Density-matrix bounds for HPSi⁻ as Si–P–H bends, (5e, 4o)

The model geometry is Cs, with these bond lengths in Å: Si–P 2.14; P–H 1.45. Angle: H–P–Si 100°. From there the angle Si–P–H is set to θ = 75°, 90°, 105°, 120°, 135°, 150°, 165° and 180°. At each point H is the Coulomb Hamiltonian of 5 electrons in the 4 natural orbitals of a ²A′ CASSCF/cc-pVDZ solution, with 13 inner orbitals (11 a′, 2 a″) kept full. This finite model is defined by its integrals in double precision, and its lower bounds say nothing about the continuum.

Orbitals at 105° (Cs labels; main atomic weights):
1 (a′): mixed; Si 3s 53%, P 3p 20%
2 (a″): π(Si–P); P 3p 66%, Si 3p 33%
3 (a′): Si 3p
4 (a″): π*(Si–P); Si 3p 64%, P 3p 34%

E(θ) is H's lowest doublet eigenvalue, in millihartree (mEh) from −630.210 hartree. The correlation energy will mean its depth below Φ, the high-spin determinant of these orbitals with most weight in that state. How do the lower bounds hold up along this path, and what do they prove about its shape?

Energy bounds are rounded outwards (lower ones down, upper ones up). The gaps and percentages that follow come from the printed numbers, and are rounded up where marked ≤.

⟨H⟩ is linear in the one- and two-electron density matrices (the moments), so its minimum under conditions that every state obeys is a lower bound, here certified in interval arithmetic. The minimizing moments are called the optimum. With annihilators a, occupations n = a†a and their total N, ⟨B†B⟩ ≥ 0 for any linear combination B of monomials aa (D), a†a† (Q) or a†a (G). For aaa (T1) or a†aa (T2), the three-electron terms cancel in ⟨B†B + BB†⟩ ≥ 0. With S_z = S = 1/2, the sum rules are ⟨X(N↑ − 3)⟩ = ⟨X(N↓ − 2)⟩ = ⟨XS₊⟩ = 0 for X = 1 or a†a.

Full CI gives the trial state Ψ (²A′), which is numerically exact, so the gaps below are the lower bounds' own slack.
θ | natural occupations | weight of Φ | correlation energy | E ≤
75° | 1.99 1.92 1.00 0.09 | 0.95 | 20.0 | −7.951
90° | 1.99 1.91 1.00 0.10 | 0.95 | 20.5 | −19.211
105° | 1.99 1.91 1.00 0.10 | 0.95 | 21.2 | −21.364
120° | 1.99 1.91 1.00 0.10 | 0.94 | 22.2 | −15.107
135° | 1.99 1.90 1.01 0.10 | 0.94 | 23.5 | −2.017
150° | 1.98 1.90 1.02 0.10 | 0.94 | 25.4 | 15.422
165° | 1.98 1.90 1.02 0.11 | 0.94 | 27.0 | 33.785
180° | 1.98 1.89 1.02 0.11 | 0.93 | 27.5 | 43.838

Lower bounds, with each gap as a share of the correlation energy:
θ | DQ | DQG | DQG+T1 | DQG+T1+T2
75° | −8.562 (3.1%) | −7.953 (≤ 0.010%) | −7.952 (≤ 0.0050%) | −7.952 (≤ 0.0050%)
90° | −20.326 (5.4%) | −19.212 (≤ 0.0049%) | −19.212 (≤ 0.0049%) | −19.212 (≤ 0.0049%)
105° | −23.62 (11%) | −21.366 (≤ 0.0095%) | −21.365 (≤ 0.0048%) | −21.365 (≤ 0.0048%)
120° | −20.29 (23%) | −15.115 (0.036%) | −15.108 (≤ 0.0046%) | −15.108 (≤ 0.0046%)
135° | −16.87 (63%) | −2.117 (0.43%) | −2.018 (≤ 0.0043%) | −2.018 (≤ 0.0043%)
150° | −8.5 (94%) | 15.132 (1.1%) | 15.421 (≤ 0.0040%) | 15.421 (≤ 0.0040%)
165° | 5.1 (106%) | 33.360 (1.6%) | 33.784 (≤ 0.0038%) | 33.784 (≤ 0.0038%)
180° | 13.8 (109%) | 43.395 (1.6%) | 43.837 (≤ 0.0037%) | 43.837 (≤ 0.0037%)
mean seconds | 0.03 | 0.06 | 0.08 | 0.2

Next is the DQG optimum, uncertified. An eigenvalue is the least value of a condition's mean square over B with coefficients of norm 1 (– if above −10⁻⁵). Points where its gap is at most 0.002 mEh are left out.
θ | DQG gap | largest difference from Ψ's occupations | T1 eigenvalue | T2 eigenvalue | gap closed by T1
120° | 0.008 | 0.0001 | −0.00015 | −0.00017 | 88%
135° | 0.100 | 0.0006 | −0.00078 | −0.00094 | 99%
150° | 0.290 | 0.0017 | −0.0016 | −0.0021 | 99.7%
165° | 0.425 | 0.0025 | −0.0022 | −0.0027 | 99.8%
180° | 0.443 | 0.0027 | −0.0024 | −0.0028 | 99.8%

At 180°, where the DQG gap is largest in mEh, Ψ has the leading weights |2210⟩ 0.933, |2012⟩ 0.039, |1121⟩ 0.020 (digits are occupations of that point's natural orbitals, in order). The DQG optimum violates T1, for example on orbitals 1, 2 [π(Si–P)] and 3, 4 [π*(Si–P)]. Take B₁ = a₂↓a₂↑a₁↓, B₂ = a₄↓a₂↑a₁↓ and B₃ = a₄↓a₃↓a₂↑ (braces are anticommutators).
rounded mean of | Ψ | DQG
{B₁†, B₁} = n₁↓n₂↑n₂↓ + (1−n₁↓)(1−n₂↑)(1−n₂↓) = 1 − n₁↓ − n₂↑ − n₂↓ + n₁↓n₂↑ + n₁↓n₂↓ + n₂↑n₂↓ | 0.9351 | 0.9329
{B₂†, B₂} = n₁↓n₂↑n₄↓ + (1−n₁↓)(1−n₂↑)(1−n₄↓) | 0.0131 | 0.0143
{B₃†, B₃} = n₂↑n₃↓n₄↓ + (1−n₂↑)(1−n₃↓)(1−n₄↓) | 0.0079 | 0.0080
{B₁†, B₂} = [n₁↓n₂↑ − (1−n₁↓)(1−n₂↑)]a†₂↓a₄↓ = −(1 − n₁↓ − n₂↑)a†₂↓a₄↓ | −0.0113 | −0.0109
{B₁†, B₃} = −[n₂↑ + (1−n₂↑)]a†₁↓a†₂↓a₄↓a₃↓ = −a†₁↓a†₂↓a₄↓a₃↓ | 0.0780 | 0.0857
{B₂†, B₃} = −[n₂↑n₄↓ − (1−n₂↑)(1−n₄↓)]a†₁↓a₃↓ = (1 − n₂↑ − n₄↓)a†₁↓a₃↓ | −0.0052 | −0.0060
For B = B₁ − 3B₂ − 9B₃, the last column gives ⟨B†B + BB†⟩ = 0.9329 + 9×0.0143 + 81×0.0080 + 6×0.0109 − 18×0.0857 − 54×0.0060 = −0.0916, against 0.0759 in Ψ. Alone, this 3×3 block gives E ≥ 43.444, closing 11% of the gap.

One point's lower bound and another's upper bound enclose E(180°) − E(105°), which the trial energies put at 65.202.
conditions | at least | at most | width over that
DQG | 43.395 − (−21.364) = 64.759 | 43.838 − (−21.366) = 65.204 | 0.68%
DQG+T1 | 43.837 − (−21.364) = 65.201 | 43.838 − (−21.365) = 65.203 | 0.0031%
DQG+T1+T2 | 43.837 − (−21.364) = 65.201 | 43.838 − (−21.365) = 65.203 | 0.0031%
DQ proves that 105° is the lowest of these points in this orbital space.